9 repelling beads joined by 8 springs into a star with arms of 2, 3 and 3 springs

Classical beads a to i move in three dimensions. Each of the springs ab, bc, cd, de, dg, ef, gh, hi has the energy r²/2, and each of the 36 pairs of beads adds 1/r, r being their distance. Springs can cross. Enclose the lowest energy E₀.

Bounds are rounded outwards (lower ones down, upper ones up), the best c down, and energies in other dimensions up. Gaps come from the printed bounds.

For any w > 0, 1/r ≥ m(w) − wr²/2 with m = (3/2)w^(1/3), and equality at w = 1/r³. Giving each pair a weight w leaves Σ m(w) plus a quadratic form in the positions, with the matrix Ω = L − L(w), where L is the springs' graph Laplacian and L(w) that of the weights. So Ω ⪰ 0 proves E₀ ≥ Σ m(w).

Equal weights. The degrees are 1, 2, 2, 3, 2, 1, 2, 2, 1, and det(λ − L) = λ(λ − 1)(λ − 3)(λ³ − 5λ² + 6λ − 1)(λ³ − 7λ² + 12λ − 3). Its lowest nonzero root, 0.19806, must cover the eigenvalue 9w of L(w), so w = 0.022 (rounded down) and E₀ ≥ 15.13.

Paths. There are 8, 8, 8, 7, 4, 1 pairs at graph distances D = 1, 2, 3, 4, 5, 6. Try w = c/D³. By Cauchy–Schwarz a pair's r² is at most D times the sum of r² along a shortest path, so it loads each spring there by c/D², shared equally among such paths. The loads, divided by c, are
cd dg: 1 + 3/4 + 5/9 + 5/16 + 3/25 + 1/36 = 2.7658
de: 1 + 3/4 + 4/9 + 4/16 + 2/25 = 2.5244
bc gh: 1 + 2/4 + 3/9 + 4/16 + 3/25 + 1/36 = 2.2311
ef: 1 + 1/4 + 2/9 + 2/16 + 2/25 = 1.6772
ab hi: 1 + 1/4 + 1/9 + 2/16 + 2/25 + 1/36 = 1.5939
Loads up to 1 keep Ω ⪰ 0, so c ≈ 0.3616. The unrounded c gives m ≈ 1.0686, 0.5343, 0.3562, 0.2672, 0.2137, 0.1781 and E₀ ≥ 18.57. Testing Ω directly allows c = 0.4483, for 19.95.

Free weights. E is convex in the Gram matrix of the beads, so its minimum in 8 dimensions is easy to find, and its unrounded distances give the best w, here rounded down.
pairs | D | r | w | m
ab hi | 1 | 1.146 | 0.664 | 1.30862
bc gh | 1 | 1.321 | 0.433 | 1.13480
cd dg | 1 | 1.469 | 0.315 | 1.02061
de | 1 | 1.398 | 0.365 | 1.07199
ef | 1 | 1.168 | 0.627 | 1.28385
ac gi | 2 | 2.467 | 0.0665 | 0.60771
bd dh | 2 | 2.791 | 0.046 | 0.53746
ce eg | 2 | 2.442 | 0.0686 | 0.61404
cg | 2 | 2.625 | 0.0553 | 0.57148
df | 2 | 2.566 | 0.0591 | 0.58428
ad di | 3 | 3.936 | 0.0163 | 0.38032
be eh | 3 | 3.632 | 0.0208 | 0.41252
bg ch | 3 | 3.858 | 0.0174 | 0.38869
cf fg | 3 | 3.484 | 0.0236 | 0.43026
ae ei | 4 | 4.720 | 0.00951 | 0.31780
ag ci | 4 | 4.966 | 0.00816 | 0.30199
bf fh | 4 | 4.550 | 0.0106 | 0.32950
bh | 4 | 5.006 | 0.00796 | 0.29950
af fi | 5 | 5.562 | 0.00581 | 0.26966
ah bi | 5 | 6.062 | 0.00449 | 0.24746
ai | 6 | 7.077 | 0.00282 | 0.21192
Ω has the diagonal 0.222, 0.796, 1.012, 1.821, 0.81, 0.234, 1.012, 0.796, 0.222, and exact elimination finds only the positive pivots 0.222, 0.288, 0.237, 0.406, 0.446, 0.001, 0.154, 0.007. So E₀ ≥ 20.6259. Weights of 14 digits (<0.01 s) give 20.634070, and with the best of 150 descents in 3D,
20.634070 ≤ E₀ ≤ 20.634071.

Relative to the upper bound, the gap is 27% with equal weights, 10% with paths, 3.3% with the best c and under 0.0001% with free weights. The relaxed optimum spans 2 dimensions (numerically), with Σx² = 41.0, 17.2 along its principal axes. In a ground state the form ½ Σ Ω_ij x_i·x_j of the 14-digit weights can't exceed their gap, 1×10⁻⁶. Past its lowest 3, the eigenvalues of that Ω exceed 0.20, so the squared distances from a plane sum to at most 1×10⁻⁵. In 1D the best found is 26.173.